Flux 0 or π in the Hubbard model on the sawtooth chain

Spin-½ electrons move on an infinite one-dimensional lattice with sites A and B in each cell. Each cell's bonds, with the far end's cell offset in brackets, are of two types:
  α (base): A–A(1), with t = 1
  β (teeth): A–B, B–A(1), with t = 1.4
Coordination numbers are 4 for A, and 2 for B.

  H = −Σ_bonds t T_ij + Σ_sites U d_i,

with T_ij = Σ_σ (c†_iσ c_jσ + h.c.), n_i = n_i↑ + n_i↓ and d_i = n_i↑ n_i↓. Here U = 8. In a second model t has the opposite sign on A–A(1), in every cell. Which has the lower ground-state energy per site e, at n = 1/4, 1/2, 1, 5/4 and 3/2 electrons per site?

Bounds are rounded outwards (lower ones down, upper ones up), and a tiny safety margin can shift even round values. Gaps come from the printed numbers.

Only the product of signs around a ring matters. The mean diagonal element of the k-th power of the matrix −t_ij sums closed walks of k steps. For k = 2 to 5 it is 4.92, −5.88, 41.7296 and −106.232 in the first model, and 4.92, 5.88, 41.7296 and 106.232 in the second, so rings of three sites tell them apart.

Lower bounds come from Anderson's argument. In a symmetry-averaged state equivalent terms have equal means, so one cell of H − μ Σ n_i has the same mean as any cluster operator h with the same total coefficient for each type of term. That mean is at least the lowest level of h over all particle numbers. In the second model the symmetries may change signs of c, so within a type a hopping on a reversed bond counts with a minus sign. The coefficients are optimized on the sites A0 B0 A1 B1, and then on A0 B0 A1 B1 A2 B2 A3, there with T_ij and S_i·S_j allowed on further pairs (S_i the spin at i), in 1 s a point. Sites are named by position, so B1 is site B of cell 1. Upper bounds are from matrix-product states of bond dimension up to 56. The gap between the two is given relative to the energy that the upper bound gains over uncorrelated sites, filled at random so as to minimize just the on-site terms.

For the first model at n = 1, with sites numbered from 1 as listed, the coefficients on four sites, at μ = 5.1, round to
  h = −T_13 − 1.07 T_12 − 1.38 T_23 − 0.35 T_34 + 2.01 d_1 + 5.99 d_3 + 8.04 d_2 − 0.04 d_4 − 1.62 n_1 − 3.48 n_3 − 5.17 n_2 + 0.07 n_4.
With 0, 1, 2, … electrons the lowest levels are about 0.00, −6.38, −10.85, −11.703, −11.698, −11.691, −11.00, −8.50, −4.40. The proved minimum gives e ≥ [−11.7032 + 5.1 × 2]/2 = −0.7516. A separate certificate, not shown, has less rounded coefficients, and its own minimum over all particle numbers gives −0.7475.

For the second, the coefficients on four sites, at μ = 2.9, round to
  h = T_13 − 1.07 T_12 − 1.38 T_23 − 0.35 T_34 + 2.01 d_1 + 5.99 d_3 + 8.04 d_2 − 0.04 d_4 − 0.38 n_1 − 2.52 n_3 − 2.88 n_2 − 0.02 n_4.
The levels are about 0.00, −4.11, −6.61, −7.301, −7.299, −7.295, −6.44, −1.97, 4.40. The proved minimum gives e ≥ [−7.3012 + 2.9 × 2]/2 = −0.7506. A separate certificate with less rounded coefficients gives −0.7475.

The table's other lower bounds, including all those on 7 sites, come from separate certificates that are not shown. Unless stated otherwise, what follows uses the better lower bound in each row.
n | model | lower bound, 4 sites | lower bound, 7 sites | upper bound | uncorrelated sites | gap
1/4 | first | −0.9934 | −0.9248 | −0.8771 | 0 | 5.4%
1/4 | second | −0.5001 | −0.4982 | −0.4976 | 0 | 0.12%
1/2 | first | −1.6463 | −1.3860 | −1.3229 | 0 | 4.8%
1/2 | second | −0.9934 | −0.9917 | −0.9915 | 0 | 0.020%
1 | first | −0.7475 | −0.6716 | −0.6459 | 0 | 4.0%
1 | second | −0.7475 | −0.6715 | −0.6459 | 0 | 4.0%
5/4 | first | 0.8498 | 0.9740 | 0.9991 | 2.0000 | 2.5%
5/4 | second | 0.5168 | 0.6842 | 0.7323 | 2.0000 | 3.8%
3/2 | first | 3.0066 | 3.0083 | 3.0085 | 4.0000 | 0.020%
3/2 | second | 2.3537 | 2.6140 | 2.6771 | 4.0000 | 4.8%

The second energy minus the first lies, at
  n = 1/4: between −0.4982 + 0.8771 = 0.3789 and −0.4976 + 0.9248 = 0.4272, so the first model is lower.
  n = 1/2: between −0.9917 + 1.3229 = 0.3312 and −0.9915 + 1.3860 = 0.3945, so the first model is lower.
  n = 1: between −0.6715 + 0.6459 = −0.0256 and −0.6459 + 0.6716 = 0.0257, so these bounds do not decide. The energies are in fact equal: up to signs of c the second model reverses every t, and so does particle–hole conjugation.
  n = 5/4: between 0.6842 − 0.9991 = −0.3149 and 0.7323 − 0.9740 = −0.2417, so the second model is lower.
  n = 3/2: between 2.6140 − 3.0085 = −0.3945 and 2.6771 − 3.0083 = −0.3312, so the second model is lower.
The 4-site bounds already decide n = 1/4, 1/2, 5/4 and 3/2. By continuity the two energies cross between n = 1/2 and 5/4.